Proving the ground-state spin of a seven-site cluster with 12 bonds as the repulsion varies

The seven sites have one orbital each, and the 12 bonds are 1–2–3–4–5, 1–3, 1–4, 1–5, 2–4, 2–5, 2–6, 2–7 and 3–5. The Hamiltonian is H = −t Σ hᵢⱼ + U Σ nᵢ↑nᵢ↓, where hᵢⱼ = Σσ (c†ᵢσ cⱼσ + h.c.) hops along a bond. Here t = 1, so energies are in units of t.

E(S) is the finite model's lowest energy with six electrons and total spin S. Which spin is lowest at each point of 1 ≤ U ≤ 12?

Lower bounds are rounded down, intervals where the spin is proved are rounded inwards, and those that contain a crossing outwards. Percentages come from the printed intervals.

The one-electron levels are −4.105, −0.777, 0, 1 (three times) and 1.882, so six free electrons close a shell below a gap of 1.000. Values on a grid prove nothing in between, but each E is a minimum of functions linear in U, and so is concave. It therefore lies above the chord through any two lower bounds, between their points, and below the straight line ⟨H(U)⟩ of any one trial state, whose slope is that state's number of doubly occupied sites. The lower bounds below come from verified Cholesky factorizations (the numbers of multiplets are 490 for S = 0 and 588 for S = 1; 2.1 s in all), and the lines from the lowest state at each point, rounded upwards.

U | E(0) ≥ | line above E(0) | E(1) ≥ | line above E(1) | other spins ≥
1 | −8.0560 | −9.6884 + 1.6326U | −7.6862 | −8.6673 + 0.9813U | −6.3656
1.8 | −6.9626 | −8.4681 + 0.8365U | −6.9631 | −8.4532 + 0.828U | −5.9253
2 | −6.7987 | −8.4028 + 0.8021U | −6.8012 | −8.3837 + 0.7914U | −5.8235
2.5 | −6.4185 | −8.2176 + 0.7197U | −6.4275 | −8.1887 + 0.7046U | −5.5831
3 | −6.0781 | −8.0077 + 0.6433U | −6.0953 | −7.9721 + 0.6257U | −5.3628
4 | −5.5033 | −7.5475 + 0.5111U | −5.5387 | −7.5114 + 0.4932U | −4.9789
5 | −5.0466 | −7.0795 + 0.4066U | −5.0985 | −7.0577 + 0.3919U | −4.6625
6 | −4.7477 | −6.1491 + 0.2336U | −4.7467 | −6.6386 + 0.3154U | −4.4026
8 | −4.3537 | −5.6795 + 0.1658U | −4.2559 | −5.4878 + 0.1541U | −4.0111
12 | −3.8540 | −4.9788 + 0.0938U | −3.7871 | −4.8505 + 0.0887U | −3.5390

The lines above E(0) from U = 8 and 12 meet at U ≈ 9.732, at a height of −4.0659. The nearest rival chord, under E(1), is at −4.0529 there and clears both ends too, so S = 0 on that whole interval. Between U = 1 and 1.8, the chord under E(1) minus the line −9.6884 + 1.6326U above E(0) goes from 0.3696 to −0.21338, which gives S = 0 from 1 up to 1.50. Between U = 4 and 3, the chord under E(0) minus the line −7.5114 + 0.4932U above E(1) goes from 0.0353 to −0.0463, which gives S = 1 from 4 down to 3.57. The points were chosen one at a time, each near the middle of a long stretch that was still open. Using every interval's chords and the lines from its two ends, they decide this much:

point added | proved | share of the range left open
1 and 12 | S = 0 on (1, 1.28) and (11.75, 12) | 95%
8 | S = 0 on (1, 1.32) and (7.71, 12) | 58%
4 | S = 0 on (1, 1.4) and (7.38, 12); S = 1 on (3.91, 4.17) | 52%
6 | S = 0 on (1, 1.4) and (6, 12); S = 1 on (3.91, 4.3) | 38%
3 | S = 0 on (1, 1.44) and (6, 12); S = 1 on (2.96, 3.33) and (3.57, 4.3) | 31%
5 | S = 0 on (1, 1.44) and (6, 12); S = 1 on (2.96, 3.33) and (3.57, 5.9) | 17%
2 | S = 0 on (1, 1.49) and (6, 12); S = 1 on (2, 2.03), (2.83, 3.33) and (3.57, 5.9) | 15%
2.5 | S = 0 on (1, 1.49) and (6, 12); S = 1 on (2, 2.07), (2.35, 3.33) and (3.57, 5.9) | 10%
1.8 | S = 0 on (1, 1.5) and (6, 12); S = 1 on (1.8, 1.82), (1.93, 2.07), (2.35, 3.33) and (3.57, 5.9) | 9.4%

The singlet and the triplet cross somewhere in 1.50 ≤ U ≤ 1.80. At U = 1.8 their lines' slopes are 0.8365 and 0.828, so raising U favours the triplet. The triplet and the singlet cross somewhere in 5.90 ≤ U ≤ 6.00. At U = 6 their lines' slopes are 0.3154 and 0.2336, so raising U favours the singlet.